Sums of squares for a spin-½ chain with XYY, XX, XZ and X terms

Each site n ∈ ℤ has a spin ½, with Pauli matrices Xₙ, Yₙ, Zₙ, and

H = Σₙ [XₙYₙ₊₁Yₙ₊₂ + XₙXₙ₊₁ + 2 XₙZₙ₊₁ + 0.25 Xₙ].

Bound the ground-state energy per site, e, by writing H as a constant plus squares.

Bounds are rounded outwards (lower ones down, upper ones up), but values after ≈ are rounded to the nearest. Gaps come from the printed numbers.

Term by term, e ≥ −4.25. Anticommuting terms do better, with a term shared among its translates where that helps: (X₁Z₂ + X₂Y₃Y₄ + X₂X₃ + X₂Z₃)² = 4, which leaves 0.25X₁, so e ≥ −0.25 − 2 = −2.25.

A square A†A has a nonnegative mean, and a Pauli string's lies in [−1, 1]. Write ≃ for equality once summed over translates.
A = 4 − iX₁Y₂ + iX₂Y₃ + 2X₂Z₃ + 2X₃X₄ + 2X₃Z₄ + X₁Y₂Y₃ + X₃Y₄Y₅ has A†A = 32 + 4X₃ + 2X₁Z₂ + 16X₂Z₃ + 16X₃X₄ + 16X₃Z₄ + 8X₁Y₂Y₃ + 4X₁Z₂X₃ + 4X₁Z₂Z₃ − 4X₂Z₃X₄ − 4X₂Z₃Z₄ + 8X₃Y₄Y₅ − 2X₂Z₃Y₄Y₅ ≃ 32 + 4X₁ + 16X₁X₂ + 34X₁Z₂ + 16X₁Y₂Y₃ − 2X₁Z₂Y₃Y₄.
The summand of H is then ≃ (1/17) A†A − 32/17 + (1/68) X₁ + (1/17) X₁X₂ + (1/17) X₁Y₂Y₃ + (2/17) X₁Z₂Y₃Y₄, so e ≥ −32/17 − 1/68 − 1/17 − 1/17 − 2/17 = −145/68 ≈ −2.1324.

A better choice:
B = 12 − Z₃ − 2iX₁Y₂ + iX₂Y₃ + 6X₂Z₃ + 5X₃X₄ + 6X₃Z₄ + 2X₁Y₂Y₃ + X₂Y₃Y₄ + 4X₃Y₄Y₅ has B†B = 268 − 12X₂ + 12X₃ − 24Z₃ + 4X₁Z₂ − 2X₂X₃ + 144X₂Z₃ + 120X₃X₄ + 144X₃Z₄ + 48X₁Y₂Y₃ + 24X₁Z₂X₃ + 24X₁Z₂Z₃ + 24X₂Y₃Y₄ + 2X₂Z₃X₄ − 22X₂Z₃Z₄ + 96X₃Y₄Y₅ + 4X₁Z₂Y₃Y₄ − 8X₂Z₃Y₄Y₅ ≃ 268 − 24Z₁ + 118X₁X₂ + 292X₁Z₂ + 168X₁Y₂Y₃ + 26X₁Z₂X₃ + 2X₁Z₂Z₃ − 4X₁Z₂Y₃Y₄.
C = 6 − 2X₃ + 3Z₃ − iX₁Y₂ + 8iX₂Y₃ + 4X₂Z₃ + 6X₃X₄ + X₃Z₄ + 5X₁Y₂Y₃ has C†C = 192 + 24X₂ + 40X₃ + 36Z₃ − 24X₄ − 4Z₄ + 80X₁Z₂ + 48X₂X₃ + 80X₂Z₃ + 72X₃X₄ + 12X₃Z₄ + 60X₁Y₂Y₃ + 40X₁Z₂X₃ + 8X₁Z₂Z₃ − 96X₂Z₃X₄ − 16X₂Z₃Z₄ ≃ 192 + 40X₁ + 32Z₁ + 120X₁X₂ + 172X₁Z₂ + 60X₁Y₂Y₃ − 56X₁Z₂X₃ − 8X₁Z₂Z₃.
D = 3 + 3X₂ + 2X₃ + Z₃ − iX₁Y₂ + X₁Z₂ + 2X₂X₃ + 2X₂Z₃ has D†D = 33 + 28X₂ + 24X₃ + 18Z₃ + 12X₁Z₂ + 24X₂X₃ + 18X₂Z₃ + 8X₁Z₂X₃ + 6X₁Z₂Z₃ ≃ 33 + 52X₁ + 18Z₁ + 24X₁X₂ + 30X₁Z₂ + 8X₁Z₂X₃ + 6X₁Z₂Z₃.
The summand of H is then ≃ 0.00498 B†B + 0.0027 C†C + 0.0027 D†D − 1.94214 + 0.0016 X₁ − 0.01548 Z₁ + 0.02356 X₁X₂ + 0.00044 X₁Z₂ + 0.00136 X₁Y₂Y₃ + 0.00012 X₁Z₂X₃ − 0.00456 X₁Z₂Z₃ + 0.01992 X₁Z₂Y₃Y₄, so e ≥ −2.00918, after subtracting the sizes of the leftover strings.

Matrix-product states of bond dimension χ give e ≤ −1.8689 (χ = 2) and −1.8707 (χ = 4 to 32). From its unrounded means, the best has ⟨B†B⟩ = 10, ⟨C†C⟩ = 12.5 and ⟨D†D⟩ = 2.0. With their weights these contribute 0.050 + 0.034 + 0.005 = 0.089 to its excess of about 0.138 over −2.00918, and the leftover strings the rest. The best product state found has −1.6224, which puts the correlation energy at about 0.2483. Gaps to −1.8707 below are fractions of that.

A semidefinite program finds the best squares built from all strings, of limited length, in a window of sites, with leftover terms of H bounded by their size:

most factors | most sites spanned | window | strings | e ≥ | gap | time
1 | 1 | 4 | 13 | −3.24201 | 552% | 0.01 s
1 | 1 | 12 | 37 | −3.242 | 552% | 0.03 s
2 | 2 | 4 | 40 | −1.966 | 38% | 0.03 s
2 | 2 | 10 | 112 | −1.954 | 34% | 0.3 s
2 | 3 | 6 | 100 | −1.917 | 19% | 0.2 s
3 | 3 | 4 | 112 | −1.935 | 26% | 0.1 s
3 | 3 | 6 | 208 | −1.8760 | 2.1% | 2 s
2 | 3 | 10 | 184 | −1.915 | 18% | 2 s

So −1.8760 ≤ e ≤ −1.8707. The lower bound comes from the row (3, 3, 6), by a separate certificate that is not printed. The row (2, 3, 6) falls from −1.917 to −1.952 when the squares may not use XₙYₙ₊₁ anywhere, −1.945 without Xₙ, −1.938 without Yₙ, −1.930 without XₙYₙ₊₂, −1.930 without Zₙ, −1.929 without ZₙYₙ₊₁, −1.928 without ZₙXₙ₊₁ and −1.925 without ZₙZₙ₊₁. Other strings, which it uses no more than these, were not tested.

uncertified mean | best row's optimum | trial state
XₙYₙ₊₁Yₙ₊₂ | −0.293 | −0.285
XₙXₙ₊₁ | −0.494 | −0.503
XₙZₙ₊₁ | −0.523 | −0.520
Xₙ | −0.173 | −0.169
Zₙ | 0.264 | 0.263
XₙZₙ₊₁Xₙ₊₂ | 0.298 | 0.292
XₙZₙ₊₁Zₙ₊₂ | −0.272 | −0.268
XₙZₙ₊₁Yₙ₊₂Yₙ₊₃ | −0.102 | −0.099